Onsager's bound for 78 line charges in a round harmonic trap

78 classical line charges (or point vortices) move in a plane: 40 of kind A (charge q = 1), 30 of kind B (charge q = 3) and 8 of kind C (charge q = 13). A pair at distance r has the energy −qq′ ln r, and the trap gives each particle qρ²/2, where ρ is its distance from the centre. Enclose the lowest energy E₀.

Bounds are rounded outwards (lower ones down, upper ones up). Gaps come from the printed bounds, and shares of the gap are rounded so that they add up.

Onsager's idea is to smear each charge over a disc of radius a. By Newton's theorem that can only lower the repulsions, and it adds the self-energy q²(1/8 − ½ ln a). The result is a charged fluid, whose energy is convex in its density, so it can't lie below the fluid's equilibrium.

The fluid. A layer that encloses the charge y balances at ρ² = y, and adds (y/2)(1 − ln y) per unit charge, whose integral is y²(3/8 − ¼ ln y). Here y runs from 0 to 234, so ρ runs from 0 to 15.2971 and the energy is −54144.391.

Smearing also raises a particle's trap energy by (1/4)qa². The two costs are least at a² = q, when the disc has the fluid's density, and then total q²(3/8 − ½ ln a). The table uses the unrounded a.
kind | a | cost each | cost in all
A | 1 | 0.375 | 15.000
B | 1.7321 | 0.90312 | 27.094
C | 3.6056 | −44.99411 | −359.953
Subtracting (−317.859) gives E₀ ≥ −53826.54.

The best of 300 numerical descents gives −53826.54 ≤ E₀ ≤ −53824.66. Its particles lie at these ρ:
kind | fluid | crystal | 2a | median distance to the nearest particle of any kind
A | 0.00–15.30 | 40 at 1.80–14.68 | 2.00 | 1.80
B | 0.00–15.30 | 30 at 1.82–13.97 | 3.46 | 2.45
C | 0.00–15.30 | 1 at 3.38, 1 at 8.84, 2 at 9.42–9.46, 4 at 11.75–11.91 | 7.21 | 4.27

Overlapping discs account for 14.6% of the gap (uncertified, from unrounded values): 22 AA pairs within 2.00, the closest at 1.51 (1.6%); 54 AB pairs within 2.73, the closest at 2.19 (4.2%); 21 AC pairs within 4.61, the closest at 4.13 (2.7%); 23 BB pairs within 3.46, the closest at 3.01 (2.3%); 34 BC pairs within 5.34, the closest at 4.82 (3.5%) and 3 CC pairs within 7.21, the closest at 6.89 (0.3%). The rest is the smeared crystal's energy above the fluid's. Relative to Σq² = 1662, the gap is 0.11%. Other shapes, each at its best size, do no better:
smearing | lower bound | gap
hollow rings | −53906.8 | 4.9%
Gaussian clouds | −53858.7 | 2.0%
discs of one radius, 2.665 | −53954 | 7.8%